Two spinless fermions on a ring with a well

Two spinless fermions (ħ = m = 1) move in the continuum on a ring of circumference 12, with −6 ≤ x ≤ 6, in the potential v(x) = −0.2χ[−0.25, 0.25], where χ is 1 on its interval and 0 elsewhere. They have the Rydberg-dressed repulsion w(r) = 2/[1 + (r/2)⁶] along the chord r = (12/π)|sin(πΔx/12)|. E is the lowest level without flux. What does a flux Φ of half a quantum do?

Bounds, including those on w and one-particle levels, are rounded outwards (lower ones down, upper ones up). Tabulated gaps come from the printed numbers.

The lowest one-particle levels are:
Φ | orbital | free wavenumber | energy to first order in v | certified at least
0 | 1 | 0 | 0 − 0.0083 | −0.0101
0 | 2, 3 | ±(1/6)π | 0.1371 − 0.0083 ± 0.0082 | 0.1204, 0.1369
0 | 4, 5 | ±(1/3)π | 0.5483 − 0.0083 ± 0.0080 | 0.5321, 0.5479
½ | 1, 2 | ±(1/12)π | 0.0343 − 0.0083 ± 0.0083 | 0.0157, 0.0342
½ | 3, 4 | ±(1/4)π | 0.3084 − 0.0083 ± 0.0081 | 0.2920, 0.3082
Dropping w gives E ≥ −0.0101 + 0.1204 = 0.1103, and w ≥ w(12/π) ≥ 0.040 raises that to 0.1503.

A preliminary trial state gives E ≤ 0.25. Bazley's inequality w ≥ P[P(w + c)⁻¹P]⁻¹P − c holds for any projection P and shift c > 0. If P keeps the orbital products with energy under the cutoff 0.25 + c, all others stay at or above 0.25, and a finite matrix gives the bound. For the orbitals (1,2) alone, ⟨w⟩ ≈ 0.754 − 0.532 ≈ 0.222 would become 1/3.243 − 0.2 ≈ 0.108 at c = 0.2. The cutoff 0.45 keeps (1,2), (1,3) and (2,3), where 1/(w + 0.2) ≈ [[3.243, 0, 0], [0, 3.160, −0.135], [0, −0.135, 2.119]]. From unrounded entries and orbital energies, H becomes [[0.2187, 0, 0], [0, 0.2442, 0.0203], [0, 0.0203, 0.5306]], which gives 0.218. The final trial state's main configurations in the first eight orbitals have these uncertified weights.
orbitals | energy | in that matrix's lowest state | in the final trial state
(1,2) | −0.0101 + 0.1204 = 0.1103 | 1.0000 | 0.9329
(2,4) | 0.1204 + 0.5321 = 0.6525 | left out | 0.0352
(3,5) | 0.1369 + 0.5479 = 0.6848 | left out | 0.0304
(1,4) | −0.0101 + 0.5321 = 0.5220 | left out | 0.0011
all others | – | under 0.0005 | 0.0004

Rayleigh–Ritz gives upper bounds, and gaps are relative to w's effect, 0.130.
c | cutoff | states | lower | upper | gap | time
0.2 | 0.45 | 3 | 0.21 | 0.34 | 100% | 30 ms
1 | 1.25 | 12 | 0.2396 | 0.2411 | 1.2% | 30 ms
3 | 3.25 | 31 | 0.24019 | 0.24048 | 0.22% | 30 ms
10 | 10.25 | 114 | 0.2402570 | 0.2402600 | 0.0023% | 50 ms
At the fixed cutoff 3.25, c = 0.15 gives 0.239619, c = 1.5 gives 0.240044, c = 3 gives 0.240193 and c = 3.3 gives only the omitted states' 3.25 − 3.3 = −0.05. Altogether 0.2402570 ≤ E ≤ 0.2402600. Even without w, the enclosures of the orbital energies would leave a gap of 1.3×10⁻⁶.

The same method encloses the other state.
state | bound without w | main orbitals and weight | lower | upper | minus E
lowest level at Φ = ½ | 0.0499 | (1,2), 93% | 0.1833637 | 0.1833662 | [−0.0568963, −0.0568908]
The flux lowers the ground state by between 0.0568908 and 0.0568963.

Other repulsions give:
w | ground state at Φ = 0 | at Φ = ½ | shift
0.2/[1 + (r/2)⁶] | [0.13054, 0.13056] | [0.07107, 0.07108] | [−0.05949, −0.05946]
0.5/[1 + (r/2)⁶] | [0.15546, 0.15547] | [0.09686, 0.09687] | [−0.05861, −0.05859]
1/[1 + (r/2)⁶] | [0.18861, 0.18862] | [0.13087, 0.13088] | [−0.05775, −0.05773]
3/[1 + (r/2)⁶] | [0.28320, 0.28322] | [0.22676, 0.22677] | [−0.05646, −0.05643]